A band-filling lower bound for the attractive Hubbard model on the checkerboard lattice at n = 11/8

Spin-½ electrons move on an infinite two-dimensional lattice with sites A and B in each cell. Each cell's bonds, with the far end's cell offset in brackets, are of two types:
  α (sides): A–B, A–B(1,0), B–A(0,1), A–B(1,−1), with t = 1
  β (diagonals): A–A(1,0), B–B(0,1), with t = 0.5
Each site has six bonds.

  H = −Σ_bonds t T_ij + Σ_sites U d_i,

with T_ij = Σ_σ (c†_iσ c_jσ + h.c.), n_i = n_i↑ + n_i↓ and d_i = n_i↑ n_i↓. Here U = −6. There are n = 11/8 electrons per site, or 11/4 per cell, and e is the ground-state energy per site. How well does Pauli's principle for the Hubbard operators bound e?

Bounds are rounded outwards (lower ones down, upper ones up). Gaps and percentages come from the printed numbers.

All sites are equivalent, so a ground state averaged over lattice symmetries and spin rotations has ⟨n_iσ⟩ = 11/16. Split c_σ into ξ_σ = c_σ(1 − n_−σ) and η_σ = c_σ n_−σ. Their mean anticommutators are 5/16 and 11/16, with no cross term. On a site Σ_σ η†η = 2d and ξ†η = 0, so for any μ and λ, H − μN is a quadratic form in (ξ, η). Each level ε of the hopping matrix gives it the block [[ε − μ, ε − λ], [ε − λ, ε − μ − 3]]. Since 0 ≤ A†A ≤ {A, A†} for any sum A of these operators, the matching block of occupations lies between 0 and diag(5/16, 11/16). Its least energy f is the sum of the negative eigenvalues of that diagonal matrix times the form's block. They solve E² − τE + D = 0, with τ the product's trace and D its determinant. With both spins,
  e ≥ 1.375μ + 2 avg f(ε),
where avg is the mean over the levels.

At wave vector k the levels solve ε² + (cos k₁ + cos k₂)ε − 4 − 4 cos k₁ − 4 cos k₂ − 1.5 cos(k₁ + k₂) − 1.5 cos(k₁ − k₂) = 0. Let w sum the products of t over the walks of j steps from A to each site. By j:
    1: 1 on B(0,−1), B, B(1,−1), B(1,0); 0.5 on A(−1,0), A(1,0). Σw² = 4.5.
    2: 4.5 on A; 2 on 4 sites; 1 on 8 sites; 0.5 on 8 sites; 0.25 on A(−2,0), A(2,0). Σw² = 46.375.
    3: 10.25 on 4 sites; 6 on A; 5.375 on A(−1,0), A(1,0); 4 on A(0,−1), A(0,1); 3.5 on 8 sites; 3 on 4 sites; 2 on A(−2,0), A(2,0); 1.25 on 4 sites; 1 on 6 sites; 0.5 on 4 sites; 0.25 on 8 sites; 0.125 on A(−3,0), A(3,0). Σw² = 701.8125.
    4: 46.375 on A; 31.5 on A(−1,0), A(1,0); 30.5 on A(0,−1), A(0,1); 25.25 on 4 sites; 21 on 4 sites; 13.75 on 8 sites; 10.25 on A(−2,0), A(2,0); 8 on A(0,−2), A(0,2); 6.5 on 4 sites; 6.25 on 4 sites; 5.5 on 4 sites; 3.25 on 8 sites; 1.5 on 6 sites; 1.125 on 8 sites; 0.75 on 4 sites; 0.5 on A(0,−3), A(0,3); 0.25 on 4 sites; 0.125 on 8 sites; 0.0625 on A(−4,0), A(4,0). Σw² ≈ 12718.
The moment M_j = avg ε^j is (−1)^j w at the start, and M_2j = Σw². These and longer walks give M_1 = 0, M_2 = 4.5, M_3 = −6, M_4 = 46.375, M_5 = −132.5, M_6 = 701.8125, M_7 = −2665.25 and M_8 ≈ 12718. Numbers marked ≈ are rounded from exact fractions, which the later steps use.

A site's |t| add up to 5, so x = ε/5 lies in [−1, 1], and any polynomial p(x) ≤ f there gives a bound. It suffices that p ≤ 0, p ≤ τ and p² − τp + D ≥ 0, which exact root isolation confirms. The mean of x^j is M_j/5^j.
  μ = −0.6, λ = 0.4: τ = ε − 1.4625, D = −(55/256)ε − 0.34375, p = −2.207x² + 3.412x − 1.75, and −0.825 + 2(−1.75 − 2.207 × 0.18) gives e ≥ −5.1196.
  μ = −0.3, λ = 1: τ = ε − 1.7625, D = −(11/128)ε − 1991/5120, p = −0.947x⁴ − 1.958x³ − 1.539x² + 4.297x − 1.964, and −0.4125 + 2(−1.964 − 1.539 × 0.18 − 1.958 × (−0.048) − 0.947 × 0.0742) gives e ≥ −4.8472.
  μ = −0.3, λ = 1: τ = ε − 1.7625, D = −(11/128)ε − 1991/5120, p = 1.144x⁶ + 1.399x⁵ − 1.136x⁴ − 2.476x³ − 1.547x² + 4.341x − 1.961, and −0.4125 + 2(−1.961 − 1.547 × 0.18 − 2.476 × (−0.048) − 1.136 × 0.0742 + 1.399 × (−0.0424) + 1.144 × 0.044916) gives e ≥ −4.8382.
For the last, with each entry rounded from its exact value:
ε | τ | D | roots | f | p
−5 | −6.7625 | 0.0408 | −6.7565, −0.0060 | −6.7625 | −6.7640
−3.75 | −5.513 | −0.067 | −5.525, 0.012 | −5.525 | −5.530
−2.5 | −4.263 | −0.174 | −4.303, 0.040 | −4.303 | −4.306
−1.25 | −3.013 | −0.281 | −3.103, 0.091 | −3.103 | −3.110
0 | −1.763 | −0.389 | −1.961, 0.198 | −1.961 | −1.961
1.25 | −0.513 | −0.496 | −1.006, 0.493 | −1.006 | −1.014
2.5 | 0.738 | −0.604 | −0.491, 1.229 | −0.491 | −0.496
3.75 | 1.988 | −0.711 | −0.310, 2.297 | −0.310 | −0.444
5 | 3.238 | −0.819 | −0.236, 3.473 | −0.236 | −0.236

Upper bounds come from trial states. Uncorrelated sites, filled at random so as to minimize just the on-site terms, have energy −4.125. A BCS state (on-site pair amplitudes up to 0.39) gives e ≤ −4.6314. Separate strips holding 7/9 of the bonds, in matrix-product states of bond dimension 50, give e ≤ −4.5927. A gap is the distance from a lower bound to −4.6314, relative to the energy −4.125 + 4.6314 = 0.5064 gained over the uncorrelated sites.

Higher degrees use longer walks:
highest degree allowed | μ | λ | lower bound | gap | seconds
2 | −0.6 | 0.4 | −5.1196 | 96% | 0.2
4 | −0.3 | 1 | −4.8472 | 43% | 0.2
6 | −0.3 | 1 | −4.8382 | 41% | 0.2
8 | −0.27 | 0.93 | −4.8291 | 39% | 0.3
12 | −0.3 | 0.94 | −4.8243 | 38% | 0.3
16 | −0.3 | 0.94 | −4.8240 | 38% | 0.6
24 | −0.3 | 0.94 | −4.8240 | 38% | 2

Bounding the two parts of H separately gives −1.3418 for the free band (at degree 24) and −4.125 for the on-site term, or −5.4668 together, a gap of 165%. The table's last row closes 77% of that. With λ = μ, so that no multiple of ξ†η = 0 is added to H − μ Σ c†c, degree 24 gives −5.0695 in place of −4.8240.

Anderson's bound instead spreads one cell of H − μN over equivalent terms of an operator h on the sites A01 A02 B10 A11 B11 A12, numbered from 1, and takes its lowest level over all particle numbers. Sites are named by position, so B10 is site B of cell (1,0). The best weights, at μ = −2.02, round to
  h = −0.96(T_13 + T_34)/2 − 2.09(T_15 + T_45)/2 − 0.95(T_25 + T_56)/2 − 0.46 T_14 − 0.08 T_26 − 0.46 T_35 − 3.02(d_1 + d_4)/2 − 0.42 d_3 − 8.56 d_5 + 0.72(n_1 + n_4)/2 − 0.16(n_2 + n_6)/2 − 0.09 n_3 + 3.57 n_5.
With 0, 1, 2, … electrons the lowest levels are about 0.00, −1.23, −3.33, −3.65, −4.08, −4.08, −4.153, −4.153, −4.155, −4.155, −4.155, −3.92, −3.92. The proved minimum gives e ≥ [−4.1546 − 2.02 × 2.75]/2 = −4.8548. A separate certificate, not shown, has less rounded coefficients, and its own minimum over all particle numbers gives −4.8544.
Below, n varies, and new upper bounds are from mean-field states.
n | separate parts | degree 24 | cluster | upper bound
1 | −4.7681 | −3.9433 | −4.0428 | −3.6602
5/4 | −5.2576 | −4.5484 | −4.5989 | −4.3222
11/8 | −5.4668 | −4.8240 | −4.8544 | −4.6314
3/2 | −5.6517 | −5.0851 | −5.1035 | −4.9280
7/4 | −5.9114 | −5.5682 | −5.5635 | −5.4863
The cluster beats the degree-24 bound at n = 7/4.

Result: −4.8240 ≤ e ≤ −4.6314, a gap of 38%. The lower bound comes from band filling at degree 16, by a separate certificate that is not shown.